The transverse-field Ising model on a ring of 11 with second-neighbour bonds, at Γ = 1.5

With Pauli matrices on 11 sites, H = C − Γ Σ Xᵢ and C = Σ J ZᵢZⱼ over 22 bonds:
J = 1 on the path 1–2–…–11, 1–3, 1–10, 1–11, 2–4, 2–11, 3–5, 4–6, 5–7, 6–8, 7–9, 8–10, 9–11
Bound the lowest energy E₀.

Bounds are rounded outwards (lower ones down, upper ones up), and the values g(b) are rounded down before they are summed. Errors come from the printed bounds.

C is least, −10, in 22 configurations, such as {1,2,5,6,9} down, which frustrates 1–2, 3–4, 5–6, 7–8, 8–10, 10–11. So −10 − 11×1.5 = −26.5 ≤ E₀ ≤ −16.5, the energy with every X = 1. Give each site half of its bonds' energy, of size at most ½Σ|J|. Xᵢ anticommutes with that, so E₀ ≥ −11×√(1.5² + 2²) ≥ −27.500. That ignores frustration. Sharing out only 0.4C, and bounding the rest by C's minimum, E₀ ≥ −0.6×10 − 11×√(1.5² + 0.8²) ≥ −24.700.

No off-diagonal element is positive, so E₀ ≥ min Hψ/ψ over configurations, for any ψ > 0 (Barta). Take ψ = r^(C/2) with r = 0.787. If flipping site i raises C by 2bᵢ, then Hψ/ψ = Σ g(bᵢ) with g(b) = −b/2 − 1.5×0.787ᵇ, which is at least −2.576 at b = 4, −1.93 at 2, −1.5 at 0, −1.422 at −2, −1.911 at −4. The worst configuration at each value of C:
C | configurations | down spins of the worst | Hψ/ψ
−10 | 22 | {1,2,5,6,9} | g(4) + 8g(2) + 2g(0) ≥ −21.016
−6 | 374 | {1,4,5,8} | 2g(4) + 4g(2) + 3g(0) + 2g(−2) ≥ −20.216
−2 | 726 | {1,4,7} | 3g(4) + 4g(0) + 4g(−2) ≥ −19.416
2 | 572 | {1,2,5} | g(4) + 3g(2) + 2g(0) + 3g(−2) + 2g(−4) ≥ −19.454
6 | 220 | {1,4} | 2g(4) + 2g(0) + 4g(−2) + 3g(−4) ≥ −19.573
10 | 110 | {1,2} | 2g(2) + 2g(0) + 2g(−2) + 5g(−4) ≥ −19.259
14 | 22 | {1} | g(4) + 4g(−2) + 6g(−4) ≥ −19.73
22 | 2 | {} | 11g(−4) ≥ −21.021
So Barta's bound is E₀ ≥ −21.021.

The eigenvector certifies −19.20818 ≤ E₀ ≤ −19.20817. It has mean X ≈ 0.86, and weight ≈ 0.17 on the 22 minima of C. Optimized Barta and Rayleigh bounds, with sizes counted after symmetry, and errors from that upper end relative to the 2.70817 that it gains below −16.5:
  log ψ ∝ C (1 parameter): −21.009 (66%) and −19.088 (4.4%)
  a weight per bond (2 parameters): −20.278 (40%) and −19.118 (3.3%)
  + ZᵢZⱼ at distance 2 (4 parameters): −19.608 (15%) and −19.1990 (0.34%)
  + all ZᵢZⱼ (5 parameters): −19.465 (9.5%) and −19.2053 (0.11%)
  + any function of each bᵢ (7 parameters): −19.328 (4.4%) and −19.2073 (0.032%)
Minimizing ⟨H⟩ subject only to ⟨O†O⟩ ≥ 0 needs no enumeration. It gives −19.507 (11%; 16 moments) with O spanned by 1 and single Paulis, −19.507 (11%; 37 moments) with bond ZZ too and −19.235 (0.99%; 249 moments, 1 s) with all bond strings.

The two simple lower bounds at other fields, each retuned, with wC shared out among the sites and the rest bounded by C's minimum:
Γ | w | anticommutation ≥ | r | Barta ≥ | E₀ ≤
0.25 | 0.05 | −12.47 | 0.54 | −11.11 | −10.66
1 | 0.25 | −19.80 | 0.731 | −16.57 | −14.81
3 | 0.75 | −39.40 | 0.8691 | −35.85 | −34.51
10 | 1 | −112.18 | 0.9536 | −111.03 | −110.51